Lower bounds from spin-reflection positivity for a 10-site piece of the triangular lattice in the attractive Hubbard model

The sites, with one orbital each, lie on a triangular grid:

 1   2           3
       4   5   6   7
         8   9
          10

The 14 nearest-neighbour bonds are 1–2, 4–5–6–7, 8–9–10, 2–4, 3–6, 3–7, 4–8, 5–8, 5–9, 6–9 and 8–10. The Hamiltonian is H = −t Σ hᵢⱼ + Σ εᵢnᵢ + U Σ nᵢ↑nᵢ↓, where hᵢⱼ = Σσ (c†ᵢσ cⱼσ + h.c.) hops along a bond. Here t = 1 and U = −8, so energies are in units of t. The site energy εᵢ is 2 on site 5, and 0 elsewhere.

E(N) is the lowest energy of this finite lattice model with N electrons. We certify E(8) and its even neighbours.

Bounds are rounded outwards (lower ones down, upper ones up), unless marked ≈. Differences and percentages come from the printed numbers, and errors marked < are rounded up.

Every multiplet of 8 electrons has a state with four of each spin. Its amplitudes form a 210×210 matrix W, indexed by the up and down occupations a and b. H acts as L(W) = TW + WT + D∘W, where T is the one-body operator for four spinless fermions, ∘ multiplies entries and D(a, b) = −8a·b. So D is minus a Gram matrix.

Replacing a Hermitian W by |W| can't raise that term and changes no other, so some lowest state has W₀ ⪰ 0 (Lieb). If W ≻ 0 and L(W) ⪰ eW, then E(8) tr(W₀W) = tr(W₀L(W)) ≥ e tr(W₀W). This matrix form of Barta's bound needs only 210×210 factorizations for 44,100 amplitudes. The one-electron levels are −3.0532, −1.9246, −1.3445, −0.2963, 0.2042, 0.9325, 1, 1.5854, 1.8711 and 3.0254. W = 1 has L(W) = 2T − 32, so the lowest four give e ≈ 2×(−6.6186) − 32 = −45.2372. The best determinant found gives −34.65621 and a converged Lanczos vector −35.90031. Errors below are measured from the latter, as shares of the correlation energy between the two, 1.24410.

The matrix exp(−βT) is a number-projected BCS state, and multiplying its entries by exp(−gD), a Gutzwiller factor, keeps it positive. With tr W² = 1 and δ = 10⁻⁷ added to the diagonal, the largest e and the Rayleigh quotient bracket E(8) (a dash is below −100):

β | g = 0 | g = 0.05 | g = 0.1 | g = 0.2 | g = 0.3
0.1 | [−40.7, −33.1] | [−42.0, −32.5] | [−43.0, −31.9] | [−44.2, −31.3] | [−44.8, −31.0]
0.2 | [−37.7, −34.5] | [−39.4, −33.9] | [−41.0, −33.2] | [−43.1, −32.1] | [−44.3, −31.5]
0.3 | [−45.9, −34.7] | [−37.5, −34.7] | [−39.3, −34.1] | [−42.2, −32.8] | [−43.8, −32.0]
0.5 | [−97, −33.6] | [−42.7, −35.14] | [−37.1, −35.19] | [−40.6, −33.8] | [−43.0, −32.7]
1 | [–, −30.2] | [−64, −33.7] | [−41.7, −35.36] | [−39.0, −34.90] | [−41.9, −33.4]
2 | [–, −28.1] | [−81, −32.2] | [−52, −34.7] | [−42.6, −35.18] | [−42.1, −33.8]

The best lower bound here, at β = 0.5 and g = 0.1, errs by 96%, and the best upper bound, at β = 1 and g = 0.1, by 43%. Lanczos vectors grown from W = 1 needn't be positive, so δ is tuned for their lower bounds.

steps | least eigenvalue of W | δ | E(8) ≥ | error | E(8) ≤ | error
4 | −0.005 | 0.03 | −37.66 | 141% | −35.217 | 55%
8 | −0.01 | 0.1 | −39.93 | 324% | −35.702 | 16%
12 | −0.01 | 0.1 | −39.52 | 291% | −35.826 | 6.0%
16 | −0.01 | 0.1 | −40.27 | 351% | −35.875 | 2.0%
24 | −0.002 | 0.01 | −39.02 | 251% | −35.8981 | 0.18%
32 | −3×10⁻⁴ | 0.003 | −38.93 | 244% | −35.90018 | 0.010%
48 | 10⁻⁵ | 3×10⁻⁵ | −36.37 | 38% | −35.90031 | <0.0009%

After 127 Lanczos steps, W's eigenvalues begin 0.593, 0.308, 0.295, 0.262 and 0.245. With δ = 10⁻⁹ it proves −35.90033 ≤ E(8) ≤ −35.90031, in 0.4 s. Other sectors go the same way.

N | size of W | free electrons | E(N) ≥ | E(N) ≤ | E(N) − E(N − 2)
2 | 10 | −6.1064 | −9.8171 | −9.8170 | –
4 | 45 | −9.9556 | −18.9968 | −18.9967 | [−9.1798, −9.1796]
6 | 120 | −12.6446 | −27.7151 | −27.7150 | [−8.7184, −8.7182]
8 | 210 | −13.2372 | −35.9004 | −35.9003 | [−8.1854, −8.1852]
10 | 252 | −12.8288 | −43.7074 | −43.7073 | [−7.8071, −7.8069]
12 | 210 | −10.9638 | −51.2100 | −51.2099 | [−7.5027, −7.5025]

So at N = 8 the next pair costs 0.3781 to 0.3785 more than the last, against 1.0010 for free electrons.